A Delsarte–Yudin test of orthogonal simplices with 7 and 7 vertices as a ground state of 1/r on S¹¹

N = 14 classical particles lie on the unit sphere in ℝ¹², and r is the chord between two. The energy E sums 1/r over all 91 pairs, and E₀ is its minimum. The candidate is the vertices of regular simplices of 7 and 7 points, centred at 0 in mutually orthogonal subspaces.

Bounds are rounded outwards (lower ones down, upper ones up). Unlike other decimals, differences from a bound (also as percentages) use its printed value.

The simplices contain 42 pairs with inner product −1/6, and the other 49 pairs are orthogonal.

With t = x·y = 1 − r²/2, a pair has f(t) = 1/(2 − 2t)^(1/2). The zonal polynomials of S¹¹ are P₁ = t, P₂ = (12t² − 1)/11, P₃ = (14t³ − 3t)/11, … Decimals are calculated from unrounded values, and then rounded.
t | partners n | f | P₂ | P₃
−1/6 | 6 | 0.6546537 | −2/33 | 47/1188
0 | 7 | 0.7071068 | −1/11 | 0
So E/N = ½ Σ n f = 4.438835. The candidate's structure factors S_k = 1 + Σ n P_k are S₁ = 0, S₂ = 0, S₃ = 245/198, so it's a 2-design. Any configuration's S_k are sums of squares, and for h = Σ c_k P_k,
2E/N = 14c₀ − h(1) + Σ n (f − h) + Σ_(k≥1) c_k S_k.
A bound needs h ≤ f and c₁, c₂, … ≥ 0.

Interpolating f at its own −1/6, −1/6, 0, 0 gives Newton coefficients 0.6546537, 0.2805659, 0.2049168, 0.1685493, and h = 0.7288651 + 0.3896711 P₁ + 0.2393416 P₂ + 0.1324316 P₃. It proves E₀/N ≥ 4.35690, and misses the candidate by (c₃S₃)/2 ≈ 0.0819.

In an ideal 2-design, the 13 partners would have Σt = −1, Σt² = 1/6. Radau quadrature puts them at −1 and the root of 72t + 5, with weights 0.1, 12.9. The divided differences of f at −1, −5/72, −5/72 are
order 0: 0.5, 0.6837635, 0.6837635
order 1: 0.1974771, 0.3196816
order 2: 0.1313242
Newton's products expand as
t + 1 = 1 + P₁
(t + 1)(t + 5/72) = 11/72 + (77/72) P₁ + (11/12) P₂
So h = 0.7175406 + 0.3379211 P₁ + 0.1203805 P₂. The slack f − h = (t + 1)(t + 5/72)² f⁽³⁾(ξ)/6 is nonnegative, like every derivative of f. Hence E₀/N ≥ (14c₀ − h(1))/2 ≈ (14 × 0.7175406 − 1.175842)/2, and
4.43486 ≤ E₀/N ≤ 4.43884.

These bounds differ by 0.00398, which is 1.2% of the 0.333 saved over random positions. Of the slack, 55.1% comes from t = −1/6 and 44.9% from t = 0. The best of 100 numerical descents has the candidate's energy, to 0.01% of the gap, so its optimality is left open here.

Lower degrees give 4.4290 (degree 1, contacts at −0.077).